Diffusion coefficient of an exclusion process whose hops depend on four neighbours

Each site of an infinite chain is empty (0) or holds a particle (1). Strings of adjacent sites change at these rates:
001001 ⇌ 000101: 3 both ways
001010 ⇌ 000110: 1 both ways
001011 ⇌ 000111: 1 both ways
011000 ⇌ 010100: 1 both ways
011001 ⇌ 010101: 1 both ways
011010 ⇌ 010110: 5 both ways
011011 ⇌ 010111: 3 both ways
101000 ⇌ 100100: 3 both ways
101001 ⇌ 100101: 1 both ways
101010 ⇌ 100110: 1 both ways
101011 ⇌ 100111: 5 both ways
111000 ⇌ 110100: 1 both ways
111001 ⇌ 110101: 5 both ways
111010 ⇌ 110110: 3 both ways
111011 ⇌ 110111: 1 both ways
In equilibrium the sites are independent, and 0, 1 have probabilities 1/4, 3/4. Particles are conserved, so there is no gap: if nothing else is conserved, hydrodynamics predicts that a wave of small wave number k relaxes at the rate Dk². Bound the Green–Kubo coefficient D.

Bounds are rounded outwards (lower ones down, upper ones up). Percentages come from the printed bounds, and the one after “at least” is rounded down.

The density is 3/4, and the particle number's variance per site is χ = 3/16. By the Varadhan–Spohn formula, Dχ is the infimum of ΣPc(d + δG)². The sum is over the forward moves, of probability P, rate c and particle displacement d, and δG is the change in any weighted count G of local patterns. G = 0 gives Dχ ≤ (9/4096)(3) + (9/4096) + (27/4096) + (9/4096) + (27/4096) + (27/4096)(5) + (81/4096)(3) + (9/4096)(3) + (27/4096) + (27/4096) + (81/4096)(5) + (27/4096) + (81/4096)(5) + (81/4096)(3) + (243/4096) = 1881/4096, so D ≤ 627/256.

Upper bounds. Let N count a pattern, with * for any site. Scaling one count optimally removes b²/A, where b = ΣPc·d·δG and A = ΣPc·δG². For G = N(1*111) − N(111*1), the flux Pc, in units of 1/524288, splits by (d, δG) as (1, −1): 49005, (1, 0): 169893, (1, 1): 20655, (1, 2): 1215. The distinct gains from a pattern of up to 5 sites that contains no 0, alone or less its mirror image:
G | b | A | D ≤
N(1**11) | −0.01854 | 0.4124 | 2.445
N(1*111) | −405/16384 | 0.1953 | 2.433
N(1**11) − N(11**1) | −0.03708 | 0.1217 | 2.389
N(1*111) − N(111*1) | −405/8192 | 0.1421 | 2.358
Together, N(1*111) − N(111*1), N(1*11) − N(11*1) and N(1**11) − N(11**1) have A = [[0.14214,0.082809,0.069832], [0.082809,1215/8192,−81/2048], [0.069832,−81/2048,0.12169]] and b = (−405/8192, 0, −0.037079). The weights −A⁻¹b = (0.944, −0.646, −0.447) remove b·A⁻¹b, and give D ≤ 2.289.

Lower bounds. Take other reversible rates a, of either sign, on the same moves, such that forward minus backward rates in a window equal h(window less its last site) − h(window less its first). Then ΣPa·δG = 0 for every G, and Cauchy–Schwarz gives Dχ ≥ (ΣPad)²/Σ(Pa²/c).
With each rule padded to 6 sites, take a = 3 for 001001→000101, 7 for 001010→000110, 5 for 001011→000111, 7 for 011000→010100, 10 for 011001→010101, 9 for 011010→010110, 7 for 011011→010111, 3 for 101000→100100, 6 for 101001→100101, 10 for 101010→100110, 8 for 101011→100111, 5 for 111000→110100, 8 for 111001→110101, 7 for 111010→110110, 5 for 111011→110111. Then h = 3[**1*1] + 7[**11*] − 5[**111] − 3[*1**1] − 4[*1*1*] + 5[*1*11] + 7[*11**] − 5[*111*] − 3[1**1*] + 3[1*1**] + 5[11*1*] − 5[111**], where brackets test a pattern. So Dχ ≥ (315/256)²/(9945/2048), and D ≥ 735/442.

Optimizing over all patterns, or all such rates, within a window:
sites | independent choices of a | D ≥ | D ≤ | seconds
2 | – | – | 2.450 | <0.01
3 | – | – | 2.450 | <0.01
4 | – | – | 2.450 | <0.01
5 | – | – | 2.289 | 0.01
6 | 3 | 1.664 | 2.241 | 0.03
7 | – | – | 2.235 | 0.1
8 | 8 | 1.935 | 2.230 | 0.7
10 | 27 | 2.160 | – | 1

So 2.160 ≤ D ≤ 2.230, a width of 3.1% of the upper bound. The uncorrelated estimate G = 0 is too high by at least 9.8%. With the same rates at other densities (a on 8 sites, G on 7):
density | bound from G = 0 | D ≥ | D ≤
1/4 | 1.387 | 0.9275 | 1.158
1/2 | 2.188 | 1.541 | 1.894
9/10 | 1.911 | 1.734 | 1.840
27/28 | 1.390 | 1.358 | 1.377